Bound states of a tree with four attractive vertices and two leads

The wires are AC, BE, CD, DF, EG, EH, GI of length 1; AB of length 2. Half-infinite leads start at G and I. A continuous ψ has the energy ∫ψ′² + Σαψ(vertex)², with α = −1/2 at A, B, D and G; α = 0 at H; α = 1 at C, E, F and I. Count the levels λ = −κ² below the continuum, and bound them.

Bounds on λ and κ are rounded outwards (lower ones down, upper ones up).

For given vertex values, named after the vertices, the least energy is approached with ψ linear on the wires and nearly constant on the leads:

A² + B² + 3C² + 3D²/2 + 4E² + 2F² + 3G²/2 + H² + 2I² − AB − 2AC − 2BE − 2CD − 2DF − 2EG − 2EH − 2GI
= 2(F − D/2)² + (D − C)² + 2(C − A/2)² + (1/2)(A − B)² + (1/2)(B − 2E)² + (H − E)² + (E − G)² + (1/2)(G − 2I)².

No square is negative, so nothing lies below zero. Only eight squares appear, so there is also a bounded solution at exactly zero energy.

Cutting every wire at its midpoint lowers all levels, and forcing ψ = 0 at a vertex's neighbours raises the lowest. Either way, each attractive vertex is left at the centre of a star, whose κ solves one equation.

vertex | cut star | pinned star
A, B | κ[tanh(κ/2) + tanh(κ)] = 1/2, κ ≤ 0.602 | unbound: Σ1/ℓ = 3/2 ≥ 1/2
D | κ[2 tanh(κ/2)] = 1/2, κ ≤ 0.723 | unbound: Σ1/ℓ = 2 ≥ 1/2
G | κ[1 + 2 tanh(κ/2)] = 1/2, κ ≤ 0.367 | unbound: Σ1/ℓ = 2 ≥ 1/2

So the stars only exclude levels below −0.523.